Extended Bose–Hubbard model on the chain of linked squares at filling 1

Each site of the infinite chain of linked squares (rings ABAB, each joined to the next by a link between A sites) holds any number of bosons, n = b†b. An A site (1/2 of all) has 2 ring bonds and 1 link bond, and a B site has 2 ring bonds.
H = −Σ_ring K_ij − ¼ Σ_link K_ij + 2 Σ_ring n_i n_j + ½ Σ_link n_i n_j + Σ u_i, with K_ij = b_i†b_j + h.c. and u = 6n(n − 1).
Bound e, the lowest energy per site at mean density ⟨n⟩ = 1.

Bounds and percentage ranges are rounded outwards (lower ends down, upper ends up). Gaps and other percentages come from the printed numbers.

Anderson's bound writes H as a sum of overlapping cluster Hamiltonians h, each at least its lowest level. A chemical potential handles the density: replacing u by v = u − 6n shifts e by −6. Each h conserves N = Σ n, so small N can be diagonalized (levels at or near the minimum are rounded down, to certified floors). For the tail of large N, h is bounded by a sum of one-site floors, since ±K_ij ≤ n_i + n_j, and n_i n_j ≥ 0.
A ring bond, from A to B, has h = −K₁₂ + 2n₁n₂ + (4/9)v₁ + ½v₂. On |0, 2⟩, |1, 1⟩, |2, 0⟩ it is [0, −√2, 0; −√2, −11/3, −√2; 0, −√2, 0]. For N = 0…3 the lowest levels are 0, −3.8471, −4.54648, −1.1533. For whole n the floor is (8/3)n² − (19/3)n ≥ 2n − 6 on A and 3n² − 7n ≥ 2n − 6 on B, so h ≥ 2N − 12, which is at least −4 from N = 4 on.
A link bond has h = −¼K₁₂ + ½n₁n₂ + (1/9)(v₁ + v₂). On |1, 1⟩, |2, 0⟩ (symmetrized) it is [−5/6, −1/2; −1/2, 0]. For N = 0…3 the lowest levels are 0, −0.9167, −1.06753, −0.25. For whole n the floor is (2/3)n² − (19/12)n ≥ 0.6n − 1.7 on each end, so h ≥ 0.6N − 3.4, which is at least −1 from N = 4 on.
So e ≥ 6 − 4.54648 + 1/4 × (−1.06753) ≥ 1.1866.

For the star of bonds around an A site, let h be 0.86u − 5.47n at the centre, plus the mean of 0.29u − 2n − 1.3K + 0.8n n_centre over its 2 ring neighbours, plus 0.01u − 0.23n − 0.125K + 0.25n n_centre for its link neighbour. For N = 0…7 the lowest levels are 0, −5.6544, −6.6685, −7.3103, −7.31179, −7.1974, −6.9698, −6.6327, and none is below −6.1914 from there to N = 16. For whole n the floor is 5.16n² − 12.055n ≥ 1.2n − 8.095 on the centre, 0.87n² − 2.52n ≥ 1.2n − 3.96 on each of 2 tips and 0.06n² − 0.415n ≥ 1.2n − 10.855 on one tip, so h ≥ 1.2N − 26.87, which is at least −6.47 from N = 17 on.
For the star of bonds around a B site, let h be 0.71u − 6.92n at the centre, plus the mean of 0.13u − 3.22n − 0.7K + 3.2n n_centre over its 2 ring neighbours. For N = 0…5 the lowest levels are 0, −6.9657, −7.28952, −7.2853, −6.8276, −6.2745, and none is below −5.6190 from there to N = 13. For whole n the floor is 4.26n² − 11.88n ≥ 2n − 10.72 on the centre and 0.39n² − 2.35n ≥ 2n − 12.06 on each of 2 tips, so h ≥ 2N − 34.84, which is at least −6.84 from N = 14 on.
The stars add up to H with u replaced by u − 8.92n, so e ≥ 8.92 + 1/2 × (−7.31179) + 1/2 × (−7.28952) ≥ 1.6193.

Trial states bound e from above. The best Gutzwiller product of one-site states that was found has probabilities P(0), P(1), … ≈ 0.011, 0.979, 0.010, <0.001, … with |⟨b⟩| = 0.25 on A, and 0.008, 0.982, 0.010, <0.001, … with |⟨b⟩| = 0.23 on B. From its unrounded amplitudes, on-site energy 0.11917, neighbours' interaction 2.12457 and hopping −0.12084 give e ≤ 2.1229. Products of clusters of 2 sites, holding 1/2 of the ring bonds, give 1.9320. A pair gas starts from n = 1 everywhere, with energy 2.125. Exciting a bond to (|2, 0⟩ + |0, 2⟩)/√2 costs Δ = 10 and 23/2, with matrix element τ = 2 and 1/2 on ring and link bonds. Let ψ be the square root of a distribution that excites disjoint bonds with weight y² each, y = 0.18 and 0.039. As ψ ≥ 0 and no off-diagonal element of H is positive, other hops can be dropped, and a bond that is excited with probability w adds at most w(Δ − 2τ/y). The monomer–dimer recursion gives w ≥ 0.029518 and 0.0013446. With 1 and 1/4 bonds per site that adds at most −0.3655, so e ≤ 1.7595. Matrix-product states of bond dimension 2, 4, 8 and 12 give 1.9483, 1.7264, 1.6994 and 1.6978.

In the table, a cluster's bonds first have equal weights within a class, each with its share of its ends. Then each u, n, K_ij and n_i n_j gets its own weight. The chemical potential is optimized for every entry. Sectors up to the listed N (lower for a row's smaller clusters) are certified one by one, on symmetric states, which hold the lowest level by Perron–Frobenius. A double star is a bond and every bond that touches it. 'With all neighbours' adds every adjacent site, and all bonds among them. A ball of radius 2 has the sites within two steps of one, and their bonds. An asterisk means that the tail's floor is reached, so a higher N could do better. Gaps from the reweighted bounds to 1.6978 are relative to T = 0.876, the size of the hopping energy in the matrix-product state.
clusters | sites | N ≤ | states in the largest sector | e ≥ (equal) | e ≥ (reweighted) | gap | seconds
bonds | 2, 2 | 24 | 25 | 1.1866 | 1.1868 | 58% | 0.2
stars | 4, 3 | 17 | 615 | 1.5502 | 1.6220* | 8.7% | 1
4-rings + link bonds | 4, 2 | 8 | 55 | 1.6148 | 1.6187 | 9.0% | 0.09
double stars | 5, 6 | 25 | 21112 | 1.5842 | 1.6857* | 1.4% | 21
bonds with all neighbours | 5, 6 | 25 | 21112 | 1.6238 | 1.6913* | 0.74% | 12
4-rings with all neighbours | 6 | 25 | 39039 | 1.6822 | 1.6923* | 0.63% | 26
balls of radius 2 | 7, 6 | 21 | 93093 | 1.6593 | 1.6906* | 0.82% | 95

For the 4-rings with all neighbours, leaving the weights of n or of u unoptimized gives 1.6902 or 1.6829. With all weights free, also making equivalent sites agree on every P(n) up to n = 4 gives 1.6958. Thus 1.6958 ≤ e ≤ 1.6978, and the Gutzwiller bound is too high by 48% to 49% of T.

With the hopping scaled by s, using reweighted stars:
s | e ≥ | Gutzwiller e ≤ | its largest |⟨b⟩|
1/4 | 2.0973 | 2.1250 | 0
1/2 | 2.0080 (limited by the tail) | 2.1250 | 0
3/4 | 1.8499 (limited by the tail) | 2.1250 | 0
5/4 | 1.3349 | 2.0103 | 0.59
3/2 | 0.9974 | 1.7846 | 0.72
2 | 0.2179 | 1.1530 | 0.82
As e is concave in s, the true hopping energy at s = 1 is at least (0.9974 − 1.6978)/0.5 = −1.4008 and at most (1.6978 − 2.008)/0.5 = −0.6204.